The transverse-field Ising model on a tetrakis hexahedron, at Γ = 1.5

With Pauli matrices on 14 sites, H = C − Γ Σ Xᵢ and C = Σ J ZᵢZⱼ over 36 bonds:
J = 1 on the path 1–2–…–14, 1–4, 1–6, 1–7, 2–4, 2–7, 2–12, 2–13, 3–10, 3–12, 4–6, 4–10, 5–9, 5–10, 6–8, 6–9, 7–13, 7–14, 8–14, 9–11, 9–14, 10–12, 11–14, 12–14
Bound the lowest energy E₀.

Bounds are rounded outwards (lower ones down, upper ones up), and the values g(b) are rounded down before they are summed. Errors come from the printed bounds.

C is least, −12, in 338 configurations, such as {4,7,9,12} down, which frustrates 1–2, 1–6, 2–3, 2–13, 3–10, 5–6, 5–10, 6–8, 8–14, 10–11, 11–14, 13–14. So −12 − 14×1.5 = −33 ≤ E₀ ≤ −21, the energy with every X = 1. Give each site half of its bonds' energy, of size at most ½Σ|J|. Xᵢ anticommutes with that, so E₀ ≥ −6×√(1.5² + 2²) − 8×√(1.5² + 3²) ≥ −41.833. That ignores frustration. Sharing out only 0.2C, and bounding the rest by C's minimum, E₀ ≥ −0.8×12 − 6×√(1.5² + 0.4²) − 8×√(1.5² + 0.6²) ≥ −31.839.

No off-diagonal element is positive, so E₀ ≥ min Hψ/ψ over configurations, for any ψ > 0 (Barta). Take ψ = r^(C/2) with r = 0.807. If flipping site i raises C by 2bᵢ, then Hψ/ψ = Σ g(bᵢ) with g(b) = −b/2 − 1.5×0.807ᵇ, which is at least −3.415 at b = 6, −2.637 at 4, −1.977 at 2, −1.5 at 0, −1.304 at −2, −1.537 at −4, −2.431 at −6. The worst configuration at each value of C:
C | configurations | down spins of the worst | Hψ/ψ
−12 | 338 | {4,7,9,12} | 4g(6) + 10g(0) ≥ −28.66
−8 | 1872 | {3,4,7,9,11} | g(6) + 2g(4) + 3g(2) + 6g(0) + 2g(−2) ≥ −26.228
−4 | 4620 | {1,3,5,8,11} | 5g(4) + 4g(0) + 4g(−2) + g(−4) ≥ −25.938
0 | 4160 | {4,7,9} | 3g(6) + 4g(0) + 6g(−2) + g(−6) ≥ −26.5
4 | 2910 | {1,3,5,8} | 4g(4) + 2g(0) + 4g(−2) + 4g(−4) ≥ −24.912
8 | 1440 | {2,4,6} | 2g(4) + 2g(2) + 2g(0) + 3g(−2) + 4g(−4) + g(−6) ≥ −24.719
12 | 744 | {2,6} | 2g(6) + g(0) + 6g(−2) + 3g(−4) + 2g(−6) ≥ −25.627
16 | 192 | {2,4} | 2g(4) + 2g(0) + 2g(−2) + 6g(−4) + 2g(−6) ≥ −24.966
20 | 78 | {1,3} | 2g(4) + 2g(−2) + 8g(−4) + 2g(−6) ≥ −25.04
24 | 16 | {2} | g(6) + 3g(−2) + 6g(−4) + 4g(−6) ≥ −26.273
28 | 12 | {1} | g(4) + 9g(−4) + 4g(−6) ≥ −26.194
36 | 2 | {} | 6g(−4) + 8g(−6) ≥ −28.67
So Barta's bound is E₀ ≥ −28.67.

The eigenvector certifies −25.35190 ≤ E₀ ≤ −25.35189. It has mean X ≈ 0.82, and weight ≈ 0.41 on the 338 minima of C. Optimized Barta and Rayleigh bounds, with sizes counted after symmetry, and errors from that upper end relative to the 4.35189 that it gains below −21:
  log ψ ∝ C (1 parameter): −28.658 (76%) and −25.033 (7.3%)
  a weight per bond (2 parameters): −28.409 (70%) and −25.087 (6.1%)
  + ZᵢZⱼ at distance 2 (5 parameters): −26.369 (23%) and −25.318 (0.78%)
  + all ZᵢZⱼ (7 parameters): −26.168 (19%) and −25.332 (0.46%)
  + any function of each bᵢ (13 parameters, 0.1 s): −25.648 (6.8%) and −25.3454 (0.15%)
Minimizing ⟨H⟩ subject only to ⟨O†O⟩ ≥ 0 needs no enumeration. It gives −26.163 (19%; 23 moments) with O spanned by 1 and single Paulis, −26.163 (19%; 52 moments) with bond ZZ too and −25.434 (1.9%; 354 moments, 2 s) with all bond strings.

The two simple lower bounds at other fields, each retuned, with wC shared out among the sites and the rest bounded by C's minimum:
Γ | w | anticommutation ≥ | r | Barta ≥ | E₀ ≤
0.25 | 0.05 | −15.35 | 0.61 | −14.56 | −13.69
1 | 0.15 | −25.24 | 0.762 | −22.79 | −20.02
3 | 0.4 | −51.68 | 0.8765 | −47.45 | −44.39
10 | 1 | −144.72 | 0.9544 | −142.24 | −140.82